Choosing moments to bound the energy of a five-site cluster with seven bonds in the extended Hubbard model

The five sites have one orbital each, and the seven bonds are 1–2–3–4–5, 1–4, 2–4 and 2–5. The Hamiltonian is H = −t Σ hᵢⱼ + U Σ nᵢ↑nᵢ↓ + V Σ (nᵢ − 1)(nⱼ − 1), where hᵢⱼ = Σσ (c†ᵢσ cⱼσ + h.c.) hops along a bond. Here t = −1, U = 3 and V = 1 on the bonds, so energies are in units of |t|.

E₀ is the lowest energy of this finite lattice model with five electrons. Which of 10 families of constraints raise a lower bound on it most?

Bounds are rounded outwards (lower ones down, upper ones up). Unless stated otherwise, gaps and percentages come from the printed numbers.

The one-electron levels are −2, −1, 0 (twice) and 3, so five free electrons leave an open shell, with one in the two orbitals at 0, at a total of −6.00. With the interaction, the best determinant found gives E₀ ≤ −3.48985, and a numerical eigenvector of spin 1/2 over 100 determinants gives E₀ ≤ −3.72140. Their difference, 0.23155, serves as the correlation energy.

A ground state chosen with total Sᶻ = ½ makes the matrix ⟨A†B⟩ positive semidefinite for A, B in any list of operators, and has ⟨A†(Σnᵢ − 5)⟩ = ⟨A†(Sᶻ − ½)⟩ = 0, so the least ⟨H⟩ under these conditions is a lower bound. The first list has 1, cᵢσ, nᵢ, nᵢ↑nᵢ↓, cᵢ↑cᵢ↓, the spins Sᵢ and their adjoints. Averaging over the 12 permutations of the sites that preserve H leaves 39 unknown moments, and the bound is −5.29151. No state has the optimal moments found. They make site 2 empty, single and double with probabilities p₀ = 0.000, p₁ = 1.000 and p₂ = 0.000, for which Cauchy–Schwarz limits √(⟨h₁₂⟩² + ⟨h₂₃⟩² + ⟨h₂₄⟩² + ⟨h₂₅⟩²) to √(8p₁)(√p₀ + √p₂) = 0.00, yet they have √(0.756² + 0.756² + 0.756² + 0.756²) = 1.51.

At site 2 the equations of motion are
  [c₂↑, H] = c₁↑ + c₃↑ + c₄↑ + c₅↑ + 3n₂↓c₂↑ + φc₂↑,
  [n₂↓c₂↑, H] = 3n₂↓c₂↑ + φn₂↓c₂↑ + (n₂↓c₁↑ − S⁻₂c₁↓ + c†₁↓c₂↑c₂↓) + (n₂↓c₃↑ − S⁻₂c₃↓ + c†₃↓c₂↑c₂↓) + (n₂↓c₄↑ − S⁻₂c₄↓ + c†₄↓c₂↑c₂↓) + (n₂↓c₅↑ − S⁻₂c₅↓ + c†₅↓c₂↑c₂↓),
where φ = (n₁ − 1) + (n₃ − 1) + (n₄ − 1) + (n₅ − 1) is the potential of the other sites.
They suggest some of these 10 candidates, each taken together with adjoints, spin-rotated images and i ↔ j:
- Hubbard operators: nᵢ↓cᵢ↑ on the 5 sites
- singlet pairs: cᵢ↑cⱼ↓ − cᵢ↓cⱼ↑ on the 7 bonds
- triplet pairs: cᵢ↑cⱼ↑ on the 7 bonds
- spin-dressed electrons: Sᶻᵢcⱼ↑ + S⁻ᵢcⱼ↓ on the 7 bonds
- pair-dressed holes: c†ⱼ↓cᵢ↑cᵢ↓ on the 7 bonds
- spin-3/2 operators: S⁺ᵢcⱼ↓ on the 7 bonds
- spin twists: Sᵢ×Sⱼ on the 7 bonds
- distant spin dressings: Sᶻᵢcₖ↑ + S⁻ᵢcₖ↓ on the 3 pairs i, k two bonds apart
- distant charge dressings: nᵢcₖ↑ on the 3 pairs i, k two bonds apart
- three-site operators: the spin-½ parts of c†cc, one factor per site, on the 9 connected triples

Each round tries every candidate left. The table gives the share of the remaining gap that it closes, and the best is kept. A row ends when its family is kept. We stop after six rounds. Figures for sets whose bounds aren't printed use unrounded values.

candidate | round 1 | round 2 | round 3 | round 4 | round 5 | round 6
Hubbard operators | 40%
singlet pairs | 19% | 1% | 7% | 0% | 8% | 6%
triplet pairs | 0% | 0% | <0.1% | 0% | 3% | 0.1%
spin-dressed electrons | 0% | 18% | 38%
pair-dressed holes | 16% | 17% | 24% | 40% | 51%
spin-3/2 operators | 0% | 1% | 3% | 15% | 36% | 66%
spin twists | 0% | 0% | 0% | 0% | 0% | 0%
distant spin dressings | 0% | 20% | 14% | 20% | 39% | 71%
distant charge dressings | 6% | 41%
three-site operators | 0% | 4% | 29% | 65%

round | added | moments | largest block | seconds for the kept set | E₀ ≥ | gap/correlation energy
1 | Hubbard operators | 53 | 8 | 0.03 | −4.66253 | 406%
2 | distant charge dressings | 65 | 9 | 0.07 | −4.27589 | 239%
3 | spin-dressed electrons | 119 | 14 | 0.1 | −4.06465 | 148%
4 | three-site operators | 286 | 29 | 1 | −3.84135 | 52%
5 | pair-dressed holes | 286 | 34 | 1.2 | −3.77964 | 25%
6 | distant spin dressings | 297 | 37 | 1.3 | −3.73852 | 7.4%

The distant charge dressings work together with the Hubbard operators: they raise the bound by 0.090 in round 1, but by 0.38664 in round 2. Once the Hubbard operators are in, the gain from singlet pairs falls from 0.302 to 0.014. Leaving one family out of the final set multiplies its gap by 12 (Hubbard operators), 6.1 (distant charge dressings), 6.7 (spin-dressed electrons), 7.9 (three-site operators), 4.3 (pair-dressed holes) and 3.4 (distant spin dressings).

Here are some uncertified moments of the optima found, beside the symmetry-averaged trial state's. Spin correlations are left out where the energy needn't fix them yet.

moment | round 1 | round 2 | round 6 | trial state
⟨n₁⟩ | 0.950 | 0.903 | 0.811 | 0.784
⟨n₂⟩ | 1.075 | 1.145 | 1.283 | 1.325
⟨n₁↑n₁↓⟩ | 0.048 | 0.066 | 0.040 | 0.034
⟨n₂↑n₂↓⟩ | 0.201 | 0.217 | 0.372 | 0.405
⟨h₁₂⟩ | −0.758 | −0.748 | −0.708 | −0.706
⟨h₂₄⟩ | −0.772 | −0.865 | −1.185 | −1.299
⟨S₁·S₂⟩ | – | – | −0.068 | −0.055
⟨S₂·S₄⟩ | – | – | −0.192 | −0.221

The mean occupations per one-electron orbital, each rounded on its own, are:

level | round 1 | round 2 | round 6 | trial state
−2.000 | 1.938 | 1.904 | 1.822 | 1.815
−1.000 | 1.461 | 1.578 | 1.875 | 1.974
0.000 | 0.798 | 0.754 | 0.637 | 0.594
3.000 | 0.006 | 0.012 | 0.028 | 0.023

With the multipliers checked in interval arithmetic, the families kept give −3.73852 ≤ E₀ ≤ −3.72140. For other values of V, here is the bracket with the first list and Hubbard operators, and the share of it that one more family closes.

V | 0 | 0.375 | 0.75 | 1.5 | 3
E₀ ≤ | −3.176 | −3.331 | −3.500 | −4.221 | −6.341
E₀ ≥ | −3.900 | −4.155 | −4.438 | −5.385 | −8.610
singlet pairs | 15% | 10% | 3% | 0% | 0.1%
triplet pairs | 0% | 0% | 0% | 1% | 4%
spin-dressed electrons | 75% | 54% | 30% | 5% | 8%
pair-dressed holes | 19% | 25% | 20% | 26% | 43%
spin-3/2 operators | 1% | 1% | 0.4% | 0.3% | 2%
spin twists | 0% | 0% | 0% | 0% | 0%
distant spin dressings | 25% | 24% | 20% | 4% | 0.5%
distant charge dressings | 6% | 21% | 34% | 45% | 33%
three-site operators | 13% | 11% | 7% | 11% | 27%